Cluster expansion of a lattice gas on the rectangular lattice: how to share the energy among clusters

The infinite rectangular lattice consists of the integer points (x, y), with metric R² = x² + 2y². Each site has an occupation n = 0 or 1, and H = Σ V nᵢnⱼ + Σ W nᵢnⱼnₖ − Σ μ nᵢ, counting each pair once, with couplings labelled by symmetry class. W₁ acts on every image of the right triangle (0,0), (1,0), (0,1) (4 per site). W₂ acts on every image of the straight row (0,0), (1,0), (2,0) (1 per site).

class | R² | example | pairs per site
1 | 1 | (0,0) to (1,0) | 1
2 | 2 | (0,0) to (0,1) | 1
5 | 6 | (0,0) to (2,1) | 2

Bound the ground-state energy per site, E₀, for (V₁, V₂, V₅, W₁, W₂, μ) = (4, 2, −2, 1, −1, 2), (5, −3, 1, 1, −1, 15) and (20, −5, 3, 1, −1, 49).

With spatial averages θ = ⟨n⟩, P = ⟨nᵢnⱼ⟩ and T = ⟨nᵢnⱼnₖ⟩, the energy per site is E = V₁P₁ + V₂P₂ + 2V₅P₅ + 4W₁T₁ + W₂T₂ − μθ. If a cluster's energy ε averages to E over its symmetry images, then E₀ ≥ min ε. Equal shares divide each coefficient by the number of such terms in the cluster. Optimized shares, from a linear program, move weight between terms that are congruent under the lattice's symmetries. Consistent marginals also allow differences of congruent products that are not in H, which average to zero too. Every bound is checked exactly on all states. The clusters need not be nested, and a site's letter also stands for its value.

sites | cluster | terms in θ, P₁, P₂, P₅, T₁, T₂ | states up to symmetry
6 | a (0,0), b (1,0), c (2,0), d (0,1), e (1,1), f (2,1) | 6, 4, 3, 2, 8, 2 | 24
8 | a (−1,0), b (0,0), c (1,0), d (2,0), e (−1,1), f (0,1), g (1,1), k (2,1) | 8, 6, 4, 4, 12, 4 | 76
10 | a (−1,0), b (0,0), c (1,0), d (2,0), e (3,0), f (−1,1), g (0,1), k (1,1), l (2,1), m (3,1) | 10, 8, 5, 6, 16, 6 | 288
12 | a (−1,0), b (0,0), c (1,0), d (2,0), e (−1,1), f (0,1), g (1,1), k (2,1), l (−1,2), m (0,2), o (1,2), p (2,2) | 12, 9, 8, 8, 24, 6 | 1120

The 6-site cluster can be checked by hand. The table below lists its states up to symmetry, with their sums of the terms in θ, P₁, P₂, P₅, T₁, T₂, and their energies.
For (4, 2, −2, 1, −1, 2), equal shares for (θ, P₁, P₂, P₅, T₁, T₂) are (−1/3, 1, 2/3, −2, 1/2, −1/2), which gives ε₁ ≥ −4. Adding (1/2)(a + c + d + f) − (b + e), which averages to 0, gives ε₁′ ≥ −2.
For (5, −3, 1, 1, −1, 15), equal shares are (−5/2, 5/4, −1, 1, 1/2, −1/2), which gives ε₂ ≥ −10. Adding (1/4)(a + c + d + f) − (1/2)(b + e) + (1/8)(ad + cf) − (1/4)be, which averages to 0, gives ε₂′ ≥ −35/4.
For (20, −5, 3, 1, −1, 49), equal shares are (−49/6, 5, −5/3, 3, 1/2, −1/2), which gives ε₃ ≥ −30. Adding (11/12)(a + c + d + f) − (11/6)(b + e) + (1/6)(ad + cf) − (1/3)be, which averages to 0, gives ε₃′ ≥ −26.

abcdef | sums of its terms | 6ε₁ | 6ε₁′ | 4ε₂ | 8ε₂′ | 6ε₃ | 4ε₃′
000000 | 0, 0, 0, 0, 0, 0 | 0 | 0 | 0 | 0 | 0 | 0
000001 | 1, 0, 0, 0, 0, 0 | −2 | 1 | −10 | −18 | −49 | −29
000010 | 1, 0, 0, 0, 0, 0 | −2 | −8 | −10 | −24 | −49 | −40
000011 | 2, 1, 0, 0, 0, 0 | 2 | −1 | −15 | −32 | −68 | −49
000101 | 2, 0, 0, 0, 0, 0 | −4 | 2 | −20 | −36 | −98 | −58
000111 | 3, 2, 0, 0, 0, 1 | 3 | 3 | −22 | −44 | −90 | −60
001001 | 2, 0, 1, 0, 0, 0 | 0 | 6 | −24 | −43 | −108 | −64
001010 | 2, 0, 0, 0, 0, 0 | −4 | −7 | −20 | −42 | −98 | −69
001011 | 3, 1, 1, 0, 1, 0 | 7 | 7 | −27 | −53 | −124 | −82
001100 | 2, 0, 0, 1, 0, 0 | −16 | −10 | −16 | −28 | −80 | −46
001101 | 3, 0, 1, 1, 0, 0 | −14 | −5 | −30 | −53 | −139 | −81
001110 | 3, 1, 0, 1, 0, 0 | −12 | −12 | −21 | −42 | −99 | −66
001111 | 4, 2, 1, 1, 1, 1 | −4 | −1 | −30 | −57 | −128 | −81
010010 | 2, 0, 1, 0, 0, 0 | 0 | −12 | −24 | −58 | −108 | −88
010011 | 3, 1, 1, 0, 1, 0 | 7 | −2 | −27 | −62 | −124 | −95
010101 | 3, 0, 0, 0, 0, 0 | −6 | −6 | −30 | −60 | −147 | −98
010111 | 4, 2, 1, 0, 2, 1 | 11 | 5 | −32 | −70 | −143 | −104
011011 | 4, 2, 2, 0, 4, 0 | 24 | 18 | −30 | −65 | −144 | −104
011101 | 4, 1, 1, 1, 1, 0 | −7 | −4 | −33 | −63 | −155 | −99
011110 | 4, 2, 1, 1, 2, 0 | 2 | −4 | −26 | −58 | −122 | −90
011111 | 5, 3, 2, 1, 5, 1 | 16 | 13 | −31 | −65 | −145 | −101
101101 | 4, 0, 2, 2, 0, 0 | −24 | −12 | −40 | −70 | −180 | −104
101111 | 5, 2, 2, 2, 2, 1 | −11 | −5 | −38 | −70 | −166 | −102
111111 | 6, 4, 3, 2, 8, 2 | 18 | 18 | −32 | −64 | −150 | −100

For (4, 2, −2, 1, −1, 2), take particles only where x ≡ 0 mod 2 (2-site cell). Its moments (θ, P₁, P₂, P₅, T₁, T₂) are (1/2, 0, 1/2, 1/2, 0, 0), so E₀ ≤ −2. The table gives a lowest state of each cluster under equal shares, and its lower bounds. Gaps, in brackets, are relative to the ordering energy (a uniformly random configuration’s energy minus this one’s), −1/8 + 2 = 15/8. Consistent marginals gain nothing over optimized shares on these clusters.

sites | lowest state | equal | optimized
6 | 101101 | −4 (107%) | −2
8 | 01101001 | −7/3 (18%) | −2
10 | 1010110101 | −8/3 (36%) | −2
12 | 100101101001 | −23/9 (30%) | −2

So E₀ = −2. On 6 sites equal shares pick 101101, which, averaged over the cluster's symmetries, gives ⟨b⟩ = 0 but ⟨a⟩ = 1, although these are congruent.

For (5, −3, 1, 1, −1, 15), take vacancies only where 2x + y ≡ 0 mod 4 (4-site cell). Its moments are (3/4, 1/2, 1/2, 1/2, 1/4, 1/2), so E₀ ≤ −35/4. Gaps, in brackets, are relative to the ordering energy, −49/8 + 35/4 = 21/8. Consistent marginals gain nothing over optimized shares on these clusters.

sites | lowest state | equal | optimized
6 | 101101 | −10 (48%) | −35/4
8 | 10111011 | −19/2 (29%) | −35/4
10 | 1010110101 | −142/15 (27%) | −35/4
12 | 111110011111 | −29/3 (35%) | −35/4

So E₀ = −35/4.

For (20, −5, 3, 1, −1, 49), take vacancies only where x ≡ 0 mod 3 (3-site cell). Its moments are (2/3, 1/3, 2/3, 1/3, 1/3, 0), so E₀ ≤ −26. Gaps, in brackets, are relative to the ordering energy, −151/8 + 26 = 57/8. Consistent marginals gain nothing over optimized shares on these clusters.

sites | lowest state | equal | optimized
6 | 101101 | −30 (56%) | −26
8 | 10111011 | −59/2 (49%) | −26
10 | 1101111011 | −146/5 (45%) | −26
12 | 101110111011 | −59/2 (49%) | −26

So E₀ = −26.

The linear programs for the two largest clusters took 0.1 s on 10 sites and 0.6 s on 12 sites.